A Delsarte–Yudin test of a cyclic code of length 15 and dimension 7 over GF(2) as a ground state of exp(−r²) on S¹⁴

N = 128 classical particles lie on the unit sphere in ℝ¹⁵, and r is the chord between two. The energy E sums exp(−r²) over all 8128 pairs, and E₀ is its minimum. The candidate is the sequences of length 15 over GF(2) that obey the linear recurrence with characteristic polynomial z⁷ + z⁶ + z⁴ + 1, with each symbol replaced by ±1 and the whole vector normalized.

Bounds are rounded outwards (lower ones down, upper ones up). Unlike other decimals, differences from a bound (also as percentages) use its printed value.

Words that differ in w places have the inner product 1 − (2/15)w. The code is linear, and listing it gives each word's partners as 18 at w = 5, 30 at w = 6, 15 at w = 7, 15 at w = 8, 30 at w = 9, 18 at w = 10, 1 at w = 15.

With t = x·y = 1 − r²/2, a pair has f(t) = exp(2t − 2). The zonal polynomials of S¹⁴ are P₁ = t, P₂ = (15t² − 1)/14, P₃ = (17t³ − 3t)/14, P₄ = (323t⁴ − 102t² + 3)/224, … Decimals are calculated from unrounded values, and then rounded.
t | partners n | f | P₂ | P₃ | P₄
−1 | 1 | 0.018315639 | 1 | −1 | 1
−1/3 | 18 | 0.069483451 | 1/21 | 5/189 | −11/567
−1/5 | 30 | 0.090717953 | −1/35 | 29/875 | −11/4375
−1/15 | 15 | 0.11844183 | −1/15 | 47/3375 | 577/50625
1/15 | 15 | 0.15463826 | −1/15 | −47/3375 | 577/50625
1/5 | 30 | 0.20189652 | −1/35 | −29/875 | −11/4375
1/3 | 18 | 0.26359714 | 1/21 | −5/189 | −11/567
So E/N = ½ Σ n f = 9.4442009. The candidate's structure factors S_k = 1 + Σ n P_k are S₁ = 0, S₂ = 0, S₃ = 0, S₄ = 35264/23625, so it's a 3-design. Any configuration's S_k are sums of squares, and for h = Σ c_k P_k,
2E/N = 128c₀ − h(1) + Σ n (f − h) + Σ_(k≥1) c_k S_k.
A bound needs h ≤ f and c₁, c₂, … ≥ 0.

In an ideal 3-design, the 127 partners would have Σt = −1, Σt² = 113/15, Σt³ = −1. Gauss quadrature puts them at the roots of 120t² + 15t − 7, that is at −0.312, 0.187, with weights 49.6, 77.4. Let h touch f nearby. The divided differences of f at −1/3, −1/3, 1/5, 1/5 are
order 0: 0.069483451, 0.069483451, 0.20189652, 0.20189652
order 1: 0.1389669, 0.2482745, 0.40379304
order 2: 0.20495175, 0.29159725
order 3: 0.16246033
Newton's products expand as
t + 1/3 = 1/3 + P₁
(t + 1/3)² = 8/45 + (2/3) P₁ + (14/15) P₂
(t + 1/3)²(t − 1/5) = 2/225 + (118/765) P₁ + (98/225) P₂ + (14/17) P₃
So h = 0.15368571 + 0.30066064 P₁ + 0.26204879 P₂ + 0.13379086 P₃. The slack f − h = (t + 1/3)²(t − 1/5)² f⁽⁴⁾(ξ)/24 is nonnegative, like every derivative of f. Hence E₀/N ≥ (128c₀ − h(1))/2 ≈ (128 × 0.15368571 − 0.850186)/2, and
9.4107 ≤ E₀/N ≤ 9.4443.

These bounds differ by 0.0336, which is 9.2% of the 0.365 saved over random positions. Of the slack, 55.4% comes from t = −1, 9.8% from t = −1/5, 9.1% from t = −1/15, 5.4% from t = 1/15 and 20.3% from t = 1/3. The candidate is not a ground state: numerical descent reaches a verified E/N ≤ 9.4202, which is below the candidate's E/N by 0.0240, or 71% of the gap. So 9.4107 ≤ E₀/N ≤ 9.4202.

Lower degrees give 8.45 (degree 1, contacts at −0.008) and 9.05 (degree 2, contacts at −1, 0.052).